Spectral gap of a quantum graph with 14 vertices and 22 wires

The wires are AF, AG, BD, CE, CI, DF, EF, EM, GH, HI, HK, JK, JM, KL of length 1; AB, AD, BC, BL, FG, GJ, IN, LM of length 3. The Hamiltonian is −d²/dx², with ψ continuous and outgoing slopes that add up to zero at each vertex, so λ₁ = 0. Bound the gap λ₂. Does deleting a wire raise it or lower it?

Bounds are rounded outwards (lower ones down, upper ones up). Percentages and ratios come from the printed bounds.

Cutting IN disconnects the graph, so rearrangement compares it only with an interval of the same length 38 (Nicaise): λ₂ ≥ π²/1444 ≥ 0.00683.

From above, take ψ linear on each wire, with A = −2, B = −2, C = 2, D = −2, E = 0, F = −2, G = −1, H = 1, I = 4, J = 0, K = 0, L = −1, M = 0, N = 12.

wire | ℓ | ∫ψ′² | ∫ψ | ∫ψ²
AB | 3 | 0 | −6 | 12
AD | 3 | 0 | −6 | 12
AF | 1 | 0 | −2 | 4
AG | 1 | 1 | −3/2 | 7/3
BC | 3 | 16/3 | 0 | 4
BD | 1 | 0 | −2 | 4
BL | 3 | 1/3 | −9/2 | 7
CE | 1 | 4 | 1 | 4/3
CI | 1 | 4 | 3 | 28/3
DF | 1 | 0 | −2 | 4
EF | 1 | 4 | −1 | 4/3
EM | 1 | 0 | 0 | 0
FG | 3 | 1/3 | −9/2 | 7
GH | 1 | 4 | 0 | 1/3
GJ | 3 | 1/3 | −3/2 | 1
HI | 1 | 9 | 5/2 | 7
HK | 1 | 1 | 1/2 | 1/3
IN | 3 | 64/3 | 24 | 208
JK | 1 | 0 | 0 | 0
JM | 1 | 0 | 0 | 0
KL | 1 | 1 | −1/2 | 1/3
LM | 3 | 1/3 | −3/2 | 1
all | 38 | 56 | −2 | 859/3

With its mean removed, λ₂ ≤ 56/(859/3 − (−2)²/38) = 3192/16315 ≤ 0.1957.

On all such functions, ∫ψ′² − 0.18∫ψ² has the diagonal (2.187, 1.4, 2.033, 2.033, 2.82, 2.973, 2.187, 2.82, 2.033, 2.033, 2.82, 1.247, 2.033, 0.1533) and the off-diagonals −1.03 for ℓ = 1 and −0.4233 for ℓ = 3. Of its pivots 2.19, 1.32, 1.90, 0.946, 2.22, −0.470, 6.79, 2.66, 1.41, 2.00, 1.84, 0.914, 1.15, 0.019, one is negative, so these functions' gap exceeds 0.18. The rest of a general ψ vanishes at the vertices, adds its energy without a cross term, and costs at least π²/9. By Cauchy–Schwarz, 1/λ₂ ≤ 1/0.18 + 9/π², so λ₂ ≥ 0.1546. Dividing the wires into equal elements, the same two arguments give:

length | nodes | lower | upper | width/upper | time
1 | 30 | 0.1683 | 0.1713 | 1.8% | 2 ms
1/2 | 68 | 0.16870 | 0.16944 | 0.44% | 4 ms
1/4 | 144 | 0.16880 | 0.16899 | 0.11% | 10 ms
1/8 | 296 | 0.168828 | 0.168874 | 0.027% | 60 ms

On a wire of length ℓ, a solution of energy k² is fixed by its end values, which allows an exact count. The number of levels below k² is Σ⌊kℓ/π⌋ plus the number of negative Gaussian pivots of the vertex matrix with diagonal Σ cot kℓ and off-diagonals −1/sin kℓ.

Here every kℓ is below π, so only the pivots count.

k | pivots, A to N | count
0.41089 | 5.29, 3.14, 4.58, 2.20, 5.40, −1.65, 13.6, 6.42, 3.35, 4.83, 4.45, 2.17, 2.68, 3.3×10⁻⁵ | 1
0.4109 | 5.29, 3.14, 4.58, 2.20, 5.40, −1.65, 13.6, 6.42, 3.35, 4.83, 4.45, 2.17, 2.68, −1.6×10⁻⁵ | 2

The count alone gives 0.1688305 ≤ λ₂ ≤ 0.1688389, and its lower bound is 25 times the first one.

Deleting a wire removes both a connection and some length. The same count is repeated for each wire that lies on a loop.

deleted | trial ψ at its vertices | new λ₂ ≥ | new λ₂ ≤ | change of midpoint
BC | −2, 2 | 0.15257 | 0.15258 | −9.6%
HI | 1, 4 | 0.10350 | 0.10351 | −39%
CE | 2, 0 | 0.13959 | 0.13960 | −17%
CI | 2, 4 | 0.11326 | 0.11327 | −33%
EF | 0, −2 | 0.14030 | 0.14031 | −17%
GH | −1, 1 | 0.13427 | 0.13428 | −20%
AG | −2, −1 | 0.14690 | 0.14691 | −13%
BL | −2, −1 | 0.16366 | 0.16367 | −3.1%
FG | −2, −1 | 0.16968 | 0.16969 | +0.50%
GJ | −1, 0 | 0.16885 | 0.16886 | +0.01%
HK | 1, 0 | 0.14534 | 0.14535 | −14%
KL | 0, −1 | 0.15577 | 0.15578 | −7.7%
LM | −1, 0 | 0.16904 | 0.16905 | +0.12%
AB | −2, −2 | 0.17408 | 0.17409 | +3.1%
AD | −2, −2 | 0.17429 | 0.17430 | +3.2%
AF | −2, −2 | 0.16941 | 0.16942 | +0.34%
BD | −2, −2 | 0.16985 | 0.16986 | +0.60%
DF | −2, −2 | 0.16630 | 0.16631 | −1.5%
EM | 0, 0 | 0.15254 | 0.15255 | −9.6%
JK | 0, 0 | 0.16734 | 0.16735 | −0.88%
JM | 0, 0 | 0.16878 | 0.16879 | −0.03%

Among these, the largest rise is 3.2%, for AD, and the largest fall is 39%, for HI.